Casimir bounds for V₆Cr₄ as a 10-site fragment of the face-centred cubic lattice

Sites 1, 2, 5, 6 are Cr³⁺ (s = 3/2); sites 3, 4, 7, 8, 9, 10 are V⁴⁺ (s = 1/2). H = Σ J Sᵢ·Sⱼ over 16 bonds (model values, cm⁻¹):
J = 200 on 3–7, 3–8, 4–9, 4–10, 7–8, 8–9, 9–10
J = 12 on 1–2, 2–5, 5–6
J = 10 on 2–4, 2–8, 2–9, 3–5, 5–8, 5–9
Bound E₀, the lowest of its 16,384 energies, by splitting H into solvable pieces.

Bounds are rounded outwards (lower ones down, upper ones up). Gaps, the slack and its shares come from the printed numbers.

If H is a sum of pieces, E₀ is at least the sum of their lowest eigenvalues. S(A) sums the spins on the sites A, so S(A)² = Σ s(s+1) + 2Σ Sᵢ·Sⱼ. Two such spins of sizes a and b, coupled to c (written a ⊗ b → c), have S(A)·S(B) = [c(c+1) − a(a+1) − b(b+1)]/2. Images are under (1 6)(2 5)(3 4)(7 10)(8 9).

Minimizing each bond, E₀ ≥ −3×12×(3/2)×(3/2 + 1) − 6×10×(1/2)×(3/2 + 1) − 7×200×(1/2)×(1/2 + 1) = −1260. That would need S₂·S(1,4,5,8,9) = −2×3.75 − 3×1.25 = −11.25, below its minimum −8.25.

A star is a site with some of its neighbours. A linear program shares the couplings among stars:
  6 S₂·S(1,5,8,9) ≥ −6×(3/2)×(4 + 1) = −45; likewise S₅·S(2,6,8,9)
  4 S₂·S(1,8,9) ≥ −4×(3/2)×(5/2 + 1) = −21; likewise S₅·S(6,8,9)
  10 S₃·S(5,7,8) ≥ −10×(1/2)×(5/2 + 1) = −17.5; likewise S₄·S(2,9,10)
  100 S₈·S(3,7,9) ≥ −100×(1/2)×(3/2 + 1) = −125; likewise S₉·S(4,8,10)
  90 S₃·S(7,8) ≥ −90×(1/2)×(1 + 1) = −90; likewise S₄·S(9,10)
  100 S₇·S(3,8) ≥ −100×(1/2)×(1 + 1) = −100; likewise S₁₀·S(4,9)
  2 S₁·S₂ ≥ −2×(3/2)×(3/2 + 1) = −7.5; likewise S₅·S₆
Pairs in several pieces get their full J: 6 + 4 + 2 = 12 on 1–2; 2×6 = 12 on 2–5; 6 + 4 = 10 on 2–8, 2–9; 100 + 90 + 10 = 200 on 3–7, 3–8; 2×100 = 200 on 7–8, 8–9 (and pairs equivalent by symmetry). So E₀ ≥ −2×45 − 2×21 − 2×17.5 − 2×125 − 2×90 − 2×100 − 2×7.5 = −812. No weights do better: ⟨Sᵢ·Sⱼ⟩ = −3.75 on 1–2, 5–6; −0.75 on 2–4, 2–8, 2–9, 3–5, 3–7, 4–10, 5–8, 5–9, 8–9; −2.25 on 2–5; −0.25 on 3–8, 4–9, 7–8, 9–10 obeys all such inequalities at this energy. But it makes S(2,5,8,9)² = 9 + 2×(−2.25 − 5×0.75) = −3, below its minimum 0.

Adding triangles and tetrahedra:
  5 S(2,5,8,9)² ≥ 0
  10 S₂·S(1,4) ≥ −10×(3/2)×(2 + 1) = −45; likewise S₅·S(3,6)
  S₂·S(1,5) ≥ −(3/2)×(3 + 1) = −6; likewise S₅·S(2,6)
  100 S(3,7,8)² ≥ 100×(1/2)×(3/2) = 75; likewise S(4,9,10)²
  S₁·S₂ ≥ −(3/2)×(3/2 + 1) = −3.75; likewise S₅·S₆
  190 S₈·S₉ ≥ −190×(1/2)×(1/2 + 1) = −142.5
Pairs in several pieces get their full J: 10 + 2×1 = 12 on 1–2, 2–5; 190 + 10 = 200 on 8–9 (and pairs equivalent by symmetry). Subtract the squares' s(s+1) terms, 10×3.75 + 610×0.75 = 495. So E₀ ≥ −2×45 − 2×6 + 2×75 − 2×3.75 − 142.5 − 495 = −597. Bicliques such as S(2,9)·S(4,5,8) gain nothing.

S(A)², S(B)² and S(A)·S(B) commute, so mixed pieces are solvable too, bonded or not:
  3 S(1,4,5)·S(2,8,9) − 0.5 S(1,4,5)² + 3.5 S(2,8,9)² is least at 7/2 ⊗ 3/2 → 2: 3×(−6.75) − 0.5×15.75 + 3.5×3.75 = −15 [2 images]
  3 S₂·S(1,4,5,8,9) + 0.5 S(1,4,5,8,9)² is least at 3/2 ⊗ 9/2 → 3: 3×(−8.25) + 0.5×24.75 = −12.375 [2 images]
  −4 S(8,9)·S(1,2,4) + S(8,9)² + 2 S(1,2,4)² is least at 1 ⊗ 1/2 → 3/2: −4×0.5 + 2 + 2×0.75 = 1.5 [2 images]
  100 S(3,7,8)² ≥ 100×(1/2)×(3/2) = 75; likewise S(4,9,10)²
  2 S₁·S₂ ≥ −2×(3/2)×(3/2 + 1) = −7.5; likewise S₅·S₆
  −4 S₁·S₄ ≥ −4×(3/2)×(1/2) = −3; likewise S₃·S₆
  180 S₈·S₉ ≥ −180×(1/2)×(1/2 + 1) = −135
Pairs in several pieces get their full J: 4 + 2×3 + 2 = 12 on 1–2; 4 + 1 − 1 − 4 = 0 on 1–4; 1 − 1 = 0 on 1–5, 2–3; 3 + 1 − 4 = 0 on 1–8, 1–9, 3–9; 4 + 2×3 = 10 on 2–4; 4×3 = 12 on 2–5; 7 + 2×3 + 1 − 4 = 10 on 2–8, 2–9; 200 + 3 + 1 − 4 = 200 on 3–8; 180 + 2×7 + 2×2 + 2×1 = 200 on 8–9 (and pairs equivalent by symmetry). Subtract the squares' s(s+1) terms, 15×3.75 + 624×0.75 = 524.25. So E₀ ≥ −2×15 − 2×12.375 + 2×1.5 + 2×75 − 2×7.5 − 2×3 − 135 − 524.25 = −582.

Any state's mean energy bounds E₀ from above. A collinear state with 2, 3, 6, 9 down frustrates 2–9, 4–10, 5–8, 7–8 and gives −5×50 − 3×27 − 4×7.5 + 2×7.5 + 2×50 = −246. In a coupled state Sᵢ acts as gᵢS(A) (projection theorem), with g = 1 at first. Joining A to B adds the energy K times the product S(A)·S(B), where K = Σ J gᵢgⱼ over the bonds between them:
  Align S(1,5) to 3: g = 1/2.
  Align S(2,6) to 3: g = 1/2.
  S(1,5) with S(2,6), 3 ⊗ 3 → 0: product (0 − 12 − 12)/2 = −12, K = 3×12×(1/2)×(1/2) = 9, energy −108.
  S₄ with S₁₀, 1/2 ⊗ 1/2 → 0: product (0 − 0.75 − 0.75)/2 = −0.75, K = 200, energy −150.
  S₃ with S₇, 1/2 ⊗ 1/2 → 0: product (0 − 0.75 − 0.75)/2 = −0.75, K = 200, energy −150.
  S₈ with S₉, 1/2 ⊗ 1/2 → 0: product (0 − 0.75 − 0.75)/2 = −0.75, K = 200, energy −150.
So E₀ ≤ −108 − 3×150 = −558, with S = 0.

method | certified E₀ | relative gap to −561.44
16 bonds | ≥ −1260.00 | 124%
+ 114 stars | ≥ −812.00 | 45%
+ 9 triangles and tetrahedra | ≥ −597.00 | 6.3%
+ 11 bicliques | ≥ −597.00 | 6.3%
13 pieces as above | ≥ −582.00 | 3.7%
SDP, ⟨O†O⟩ ≥ 0 for O linear in the spins (25 moments, <0.1 s) | ≥ −768.55 | 37%
SDP, O quadratic (431 moments, 0.3 s) | ≥ −561.73 | 0.052%
collinear | ≤ −246.00 | 56%
coupled | ≤ −558.00 | 0.61%
diagonalization (blocks ≤ 564, 0.2 s) | −561.45 to −561.44 | 0

Uncertified ⟨Sᵢ·Sⱼ⟩, averaged over images, in the ground state (coupled state in brackets): −3.31 (−3.00) on 1–2, −0.13 (0.00) on 2–4, −2.55 (−3.00) on 2–5, 0.001 (0.00) on 2–8, −0.001 (0.00) on 2–9, −0.74 (−0.75) on 3–7, −0.001 (0.00) on 3–8, −0.002 (0.00) on 7–8, −0.75 (−0.75) on 8–9. The last split's slack, −561.44 + 582 = 20.56, divides among its pieces by how far their means in that state (from unrounded correlations) exceed their minima:
piece | mean | minimum | share with images
3 S(1,4,5)·S(2,8,9) − 0.5 S(1,4,5)² + 3.5 S(2,8,9)² | −11.3 | −15 | 36%
−4 S₁·S₄ | −0.46 | −3 | 25%
−4 S(8,9)·S(1,2,4) + S(8,9)² + 2 S(1,2,4)² | 3.22 | 1.5 | 17%
2 S₁·S₂ | −6.61 | −7.5 | 9%
3 S₂·S(1,4,5,8,9) + 0.5 S(1,4,5,8,9)² | −11.52 | −12.375 | 8%
100 S(3,7,8)² | 75.39 | 75 | 4%
180 S₈·S₉ | −134.67 | −135 | 2%
Rounding makes the shares total 101%.

Diagonalization finds S = 0 for the ground state. It puts other total spins, led by 1, above −555.74, so at least 5.7 cm⁻¹ higher.